Is the ground state in a magnetic field rotationally symmetric?

(a) A particle in the plane has H = −∇² − BL + B²r²/4 + v, with L its angular momentum, B = 3 and v = r⁴/4 + 4/r. Let E(m) be its lowest energy with L = m. Without a field the ground state has m = 0. Prove or refute that it still has.
(b) As in (a), with B = 4.
(c) As in (a), with B = 10.

Bounds are rounded outwards (lower ones down, upper ones up). Differences and percentages come from the rounded numbers as printed.

(a) For ψ = rᵐe^(imθ)f(r) with m ≥ 0, f is a radial function in 2m + 2 dimensions with V = v + B²r²/4 − mB, and E(−m) = E(m) + 2mB.

For m = 2, V = r⁴/4 + 9r²/4 − 6 + 4/r. The state f = e^(−a²r²/2) has ⟨rⁿ⁺²⟩/⟨rⁿ⟩ = (n + 6)/(2a²) and ⟨r⟩ = 15√π/(16a), and kinetic energy 3a². So ⟨H⟩ = 3a² + 3/a⁴ + 27/(4a²) − 6 + 3√π·a/2, which has a minimum near a = 1.27, and a = 5/4 gives E(2) ≤ 75/16 + 768/625 + 108/25 − 6 + 15√π/8 < 7.560.

For m = 0, V = r⁴/4 + 9r²/4 + 4/r. For real W(r), integrating ‖ψ′ + Wψ‖² by parts gives H = A†A + U, with A = d/dr + W and U = V + div W − W², where div W = W′ + W/r (it is enough to treat ψ that vanish near r = 0). As A†A ≥ 0, E(0) ≥ inf U, and a number lies under U if the difference can be written with no negative term. With W = ar², U = (1/4 − a²)r⁴ + 9r²/4 + 3ar + 4/r, and inf U is largest near a = 0.500. For W = r²/2,
  div W = 3r/2 and W² = r⁴/4
  U = 9r²/4 + 3r/2 + 4/r
  r(U − 38/5) = 9r³/4 + 3r²/2 − 38r/5 + 4 = (9/4)r(r − 5/6)² + (21/4)(r − 733/840)² + 311/134400 ≥ 0
so E(0) ≥ 38/5 = 7.6.

So the claim is false. Uncertified, the levels for m = 0 to 4 are 9.3954, 7.8058, 7.4829, 7.6585 and 8.1187. The proved E(0) − E(2) ≥ 7.6 − 7.56 = 0.04 is 2.1% of the numerical difference.

(b) For m = 3, V = r⁴/4 + 4r² − 12 + 4/r. The state f = e^(−a²r²/2) has ⟨rⁿ⁺²⟩/⟨rⁿ⟩ = (n + 8)/(2a²) and ⟨r⟩ = 35√π/(32a), and kinetic energy 4a². So ⟨H⟩ = 4a² + 5/a⁴ + 16/a² − 12 + 5√π·a/4, which has a minimum near a = 1.45, and a = 3/2 gives E(3) ≤ 9 + 80/81 + 64/9 − 12 + 15√π/8 = 413/81 + 15√π/8 < 8.43.

For m = 0, V = r⁴/4 + 4r² + 4/r. With W = ar, U = r⁴/4 + (4 − a²)r² + 2a + 4/r, and inf U is largest near a = 1.26. For W = 3r/2,
  div W = 3 and W² = 9r²/4
  U = r⁴/4 + 7r²/4 + 3 + 4/r
  r(U − 53/6) = r⁵/4 + 7r³/4 − 35r/6 + 4 = (r − 1)²(r³/4 + r²/3 + 13r/6 + 4) + r⁴/6 ≥ 0
so E(0) ≥ 53/6 > 8.83.

So the claim is false. Uncertified, the levels for m = 0 to 5 are 11.253, 9.104, 8.453, 8.331, 8.490 and 8.835. The proved E(0) − E(3) ≥ 8.83 − 8.43 = 0.4 is 14% of the numerical difference.

(c) For m = 5, V = r⁴/4 + 25r² − 50 + 4/r. The state f = e^(−a²r²/2) has ⟨rⁿ⁺²⟩/⟨rⁿ⟩ = (n + 12)/(2a²) and ⟨r⟩ = 693√π/(512a), and kinetic energy 6a². So ⟨H⟩ = 6a² + 21/(2a⁴) + 150/a² − 50 + 63√π·a/64, which has a minimum near a = 2.22, and a = 7/3 gives E(5) ≤ 98/3 + 243/686 + 1350/49 − 50 + 147√π/64 < 14.65.

For m = 0, V = r⁴/4 + 25r² + 4/r. With W = ar, U = r⁴/4 + (25 − a²)r² + 2a + 4/r, and inf U is largest near a = 3.48. For W = 3r,
  div W = 6 and W² = 9r²
  U = r⁴/4 + 16r² + 6 + 4/r
  r(U − 1151/64) = r⁵/4 + 16r³ − 767r/64 + 4 = (r − 1/2)²(r³/4 + r²/4 + 257r/16 + 16) + r³/8 ≥ 0
so E(0) ≥ 1151/64 > 17.98.

So the claim is false. Uncertified, the levels for m = 0 to 5 are 22.133, 17.536, 15.917, 15.089, 14.604 and 14.307. The proved E(0) − E(5) ≥ 17.98 − 14.65 = 3.33 is 43% of the numerical difference.